Spectral gap of a quantum graph with 13 vertices and 16 wires

The wires are AB, AC, AD, BC, BI, CD, DE, DG, EF, EJ, FH, FK, GI, GL, HI, HM of length 1. The Hamiltonian is −d²/dx², with ψ continuous and outgoing slopes that add up to zero at each vertex, so λ₁ = 0. Bound the gap λ₂. Then enclose the next levels.

Bounds are rounded outwards (lower ones down, upper ones up). Percentages and ratios come from the printed bounds.

Cutting EJ, FK, GL or HM disconnects the graph, so rearrangement compares it only with an interval of the same length 16 (Nicaise): λ₂ ≥ π²/256 ≥ 0.0385.

From above, take ψ linear on each wire, with A = −7, B = −6, C = −7, D = −4, E = 5, F = 10, G = −4, H = 7, I = −1, J = 6, K = 12, L = −5, M = 9.

wire | ℓ | ∫ψ′² | ∫ψ | ∫ψ²
AB | 1 | 1 | −13/2 | 127/3
AC | 1 | 0 | −7 | 49
AD | 1 | 9 | −11/2 | 31
BC | 1 | 1 | −13/2 | 127/3
BI | 1 | 25 | −7/2 | 43/3
CD | 1 | 9 | −11/2 | 31
DE | 1 | 81 | 1/2 | 7
DG | 1 | 0 | −4 | 16
EF | 1 | 25 | 15/2 | 175/3
EJ | 1 | 1 | 11/2 | 91/3
FH | 1 | 9 | 17/2 | 73
FK | 1 | 4 | 11 | 364/3
GI | 1 | 9 | −5/2 | 7
GL | 1 | 1 | −9/2 | 61/3
HI | 1 | 64 | 3 | 43/3
HM | 1 | 4 | 8 | 193/3
all | 16 | 243 | −3/2 | 622

With its mean removed, λ₂ ≤ 243/(622 − (−3/2)²/16) = 15552/39799 ≤ 0.3908.

On all such functions, ∫ψ′² − 0.36∫ψ² has the diagonal (2.64, 2.64, 2.64, 3.52, 2.64, 2.64, 2.64, 2.64, 2.64, 0.88, 0.88, 0.88, 0.88) and the off-diagonals −1.06 for ℓ = 1. Of its pivots 2.64, 2.21, 1.22, 0.437, 0.066, −14.4, 18.5, 2.22, 6.80, 0.466, 0.274, 0.475, 0.171, one is negative, so these functions' gap exceeds 0.36. The rest of a general ψ vanishes at the vertices, adds its energy without a cross term, and costs at least π². By Cauchy–Schwarz, 1/λ₂ ≤ 1/0.36 + 1/π², so λ₂ ≥ 0.3473. Dividing the wires into equal elements, the same two arguments give:

length | nodes | lower | upper | width/upper | time
1 | 13 | 0.375 | 0.390 | 3.8% | 1 ms
1/2 | 29 | 0.3771 | 0.3809 | 1.0% | 2 ms
1/4 | 61 | 0.37767 | 0.37859 | 0.24% | 5 ms
1/8 | 125 | 0.37779 | 0.37803 | 0.063% | 10 ms

On a wire of length ℓ, a solution of energy k² is fixed by its end values, which allows an exact count. The number of levels below k² is Σ⌊kℓ/π⌋ plus the number of negative Gaussian pivots of the vertex matrix with diagonal Σ cot kℓ and off-diagonals −1/sin kℓ.

Here every kℓ is below π, so only the pivots count.

k | pivots, A to M | count
0.61468 | 4.25, 3.54, 1.86, 0.204, −10.5, 4.54, 8.91, 3.49, 8.02, 0.689, 0.343, 0.678, 6.4×10⁻⁵ | 1
0.61469 | 4.25, 3.54, 1.86, 0.203, −10.5, 4.54, 8.91, 3.49, 8.02, 0.689, 0.342, 0.678, −0.00010 | 2

The count alone gives 0.377831 ≤ λ₂ ≤ 0.377844, and its lower bound is 9.8 times the first one.

The same count encloses the next levels, here beside Friedlander's lower bound (nπ/32)² and the levels ((n − 1)π/16)² of an interval, which are no bound in general.

n | Friedlander | interval | lower | upper
3 | 0.0867 | 0.154 | 0.6657 | 0.6658
4 | 0.154 | 0.347 | 0.8496 | 0.8497
5 | 0.240 | 0.617 | 1.345 | 1.346
6 | 0.346 | 0.964 | 1.929 | 1.930
7 | 0.472 | 1.39 | 2.793 | 2.794
8 | 0.616 | 1.89 | 3.650 | 3.651
9 | 0.780 | 2.47 | 3.960 | 3.962
10 | 0.963 | 3.12 | 4.273 | 4.274
11 | 1.16 | 3.86 | 5.543 | 5.544
12 | 1.38 | 4.66 | 5.703 | 5.704